A one-dimensional cluster ABCD with contact forces

The real line holds one particle A of mass 1, one particle B of mass 2, one particle C of mass 1 and a fixed centre D. H = Σpᵢ²/2mᵢ + Σgᵢⱼδ(xᵢ − xⱼ) over six pairs (ħ = 1), where g(AB) = −2, g(AC) = −1, g(AD) = 1, g(BC) = −4, g(BD) = −2 and g(CD) = −3. Is ABCD stable, and where is the bottom E of its spectrum?

Decimal bounds, including those on the margin of stability, are rounded outwards (lower ones down, upper ones up). Percentages come from the printed bounds.

A pair of reduced mass μ has the cusp exp(−κ|x|), with κ = −μg: κ(AB) = 2 × 2/3 = 4/3, κ(AC) = 1 × 1/2 = 1/2, κ(AD) = −1 × 1 = −1, κ(BC) = 4 × 2/3 = 8/3, κ(BD) = 2 × 2 = 4 and κ(CD) = 3 × 1 = 3. So AB is bound at −½ × 4/3 × 2 = −4/3, AC is bound at −½ × 1/2 × 1 = −1/4, BC is bound at −½ × 8/3 × 4 = −16/3, BD is bound at −½ × 4 × 2 = −4 and CD is bound at −½ × 3 × 3 = −9/2.

Share each particle's kinetic energy equally among its attractive pairs (two for A, three for B, three for C), which then have reduced masses μ(AB) = 3/2, μ(AC) = 6/5, μ(BC) = 2, μ(BD) = 6 and μ(CD) = 3. Dropping the AD repulsion leaves E ≥ −Σμg²/2 = −451/10 = −45.1000.

Barta: E is at least the least Hψ/ψ of any positive ψ. The product ψ of the six cusps cancels every δ, and decays in each gap at the rate a = Σκ of the pairs spanning it. With vᵢ = −∂ᵢ ln ψ/mᵢ, the twelve orderings up to reflection have
ordering | a | v | Hψ/ψ = −Σ½mv² | probability
ABCD | 5/6, 37/6, 6 | −5/6, −8/3, 1/6, 0 | −269/36 | 0.1789
ABDC | 5/6, 37/6, 37/6 | −5/6, −8/3, 0, 37/6 | −953/36 | 0.1741
ACBD | 5/6, 6, 6 | −5/6, −31/6, 0, 0 | −493/36 | 0.1839
ACDB | 5/6, 6, 8 | −5/6, −31/6, 0, 4 | −1069/36 | 0.1379
ADBC | 5/6, 53/6, 37/6 | −5/6, 0, 4/3, 37/6 | −761/36 | 0.1215
ADCB | 5/6, 53/6, 8 | −5/6, 0, 5/6, 4 | −601/36 | 0.0937
BACD | 8, 37/6, 6 | −4, 11/6, 1/6, 0 | −637/36 | 0.0186
BADC | 8, 37/6, 37/6 | −4, 11/6, 0, 37/6 | −1321/36 | 0.0181
BCAD | 8, 53/6, 6 | −4, −5/6, 17/6, 0 | −733/36 | 0.0130
BDAC | 8, 6, 37/6 | −4, 0, −1/6, 37/6 | −1261/36 | 0.0186
CABD | 37/6, 6, 6 | −37/6, 1/6, 0, 0 | −685/36 | 0.0248
CBAD | 37/6, 53/6, 6 | −37/6, −4/3, 17/6, 0 | −893/36 | 0.0169
The least value, in BADC, proves E ≥ −1321/36 ≥ −36.6945. The probabilities go as 1/Πa, and averaging with their unrounded values gives E ≤ −19.4930.

The v need not be a gradient. Squaring ∂ᵢ + mᵢvᵢ proves E ≥ −max Σ½mv² whenever the separation speeds of two neighbours, before and after their exchange, add up to at least −2g: 4 for AB, 2 for AC, −2 for AD, 8 for BC, 4 for BD and 6 for CD. The centre D keeps v = 0. The optimum rounds to this, with v reversed and negated in mirror images.
ordering | v | Σ½mv²
ABCD | −3.05, −4.03, −1, 0 | 21.39215
ABDC | −1.88, −2.68, 0, 5 | 21.4496
ACBD | −2.4, −5.94, −0.97, 0 | 21.4627
ACDB | −1.55, −4.69, 0, 3.03 | 21.3802
ADBC | −1.08, 0, 1.32, 6.18 | 21.4218
ADCB | −1.29, 0, 1.31, 4.45 | 21.4926
BACD | −4.51, 0.47, −1.43, 0 | 21.473
BADC | −3.09, 1.71, 0, 4.57 | 21.4526
BCAD | −3.98, −0.61, 3.29, 0 | 21.4385
BDAC | −3.11, 0, −0.29, 4.85 | 21.4754
CABD | −6.37, −0.83, −0.89, 0 | 21.425
CBAD | −5.61, −0.98, 3.08, 0 | 21.43965
In ABDC, for instance, AB has −0.8 + 4.8 = 4 with BADC, BD has 2.68 + 1.32 = 4 with ADBC and DC has 5 + 1 = 6 with ABCD. Hence E ≥ −21.4926.

For an upper bound, let the rate in a gap depend freely on the two groups that it separates: a = 1.6 for A–BCD, 7.7 for B–ACD, 5.7 for C–ABD, 8.1 for D–ABC, 7.4 for AB–CD, 6.6 for AC–BD and 9.1 for AD–BC.
ordering | probability | v | Σ½mv² | contacts Σga
ABCD | 0.1208 | −1.6, −2.9, −0.7, 0 | 9.935 | −3.2 − 29.6 − 24.3 = −57.1
ABDC | 0.1716 | −1.6, −2.9, 0, 5.7 | 25.94 | −3.2 − 14.8 − 17.1 = −35.1
ACBD | 0.1354 | −1.6, −5, −0.75, 0 | 14.34 | −1.6 − 26.4 − 16.2 = −44.2
ACDB | 0.1425 | −1.6, −5, 0, 3.85 | 28.60 | −1.6 − 19.8 − 15.4 = −36.8
ADBC | 0.1396 | −1.6, 0, 1.7, 5.7 | 20.42 | 1.6 − 18.2 − 22.8 = −39.4
ADCB | 0.1033 | −1.6, 0, 1.4, 3.85 | 17.08 | 1.6 − 27.3 − 30.8 = −56.5
BACD | 0.0251 | −3.85, 0.3, −0.7, 0 | 15.11 | −15.4 − 7.4 − 24.3 = −47.1
BADC | 0.0357 | −3.85, 0.3, 0, 5.7 | 31.11 | −15.4 + 7.4 − 17.1 = −25.1
BCAD | 0.0204 | −3.85, −1.4, 1, 0 | 16.30 | −30.8 − 9.1 + 8.1 = −31.8
BDAC | 0.0400 | −3.85, 0, 0.9, 5.7 | 31.47 | −15.4 + 6.6 − 5.7 = −14.5
CABD | 0.0380 | −5.7, −0.9, −0.75, 0 | 17.21 | −5.7 − 13.2 − 16.2 = −35.1
CBAD | 0.0276 | −5.7, −1.7, 1, 0 | 19.64 | −22.8 − 18.2 + 8.1 = −32.9
The unrounded entries give E ≤ −20.4763, and sums of 3, 8 and 24 such functions give −20.6396, −20.7828 and −20.8662 (1.3 s).

Against E ≤ −20.8662, relative gaps are 116% for shared kinetic energy, 76% for Barta and 2.7% for the unrounded v, whose bound is −21.4360 (30 ms). Dropping the AD repulsion lowers that to −22.834. Uncertified, the optimum's multipliers (and the trial state) give probability 0.179 (0.177) to ABDC, 0.167 (0.157) to ACDB and 0.147 (0.146) to ADBC, the trial state's three likeliest orderings, while ⟨δ⟩ is 1.66 (1.48) for AB, 1.42 (1.29) for AC, 1.07 (1.21) for AD, 3.86 (3.76) for BC, 5.29 (5.35) for BD and 4.38 (4.28) for CD.

The same bound on the fragments gives thresholds of at least −19.5398 for A + BCD, at least −7.9327 for D + ABC, −35/6 for AB + CD, −16/3 for AD + BC, at least −5.0088 for C + ABD, at least −4.6139 for B + ACD and −17/4 for AC + BD. So ABCD is stable, by at least 1.3264, or about 6.4% of |E|.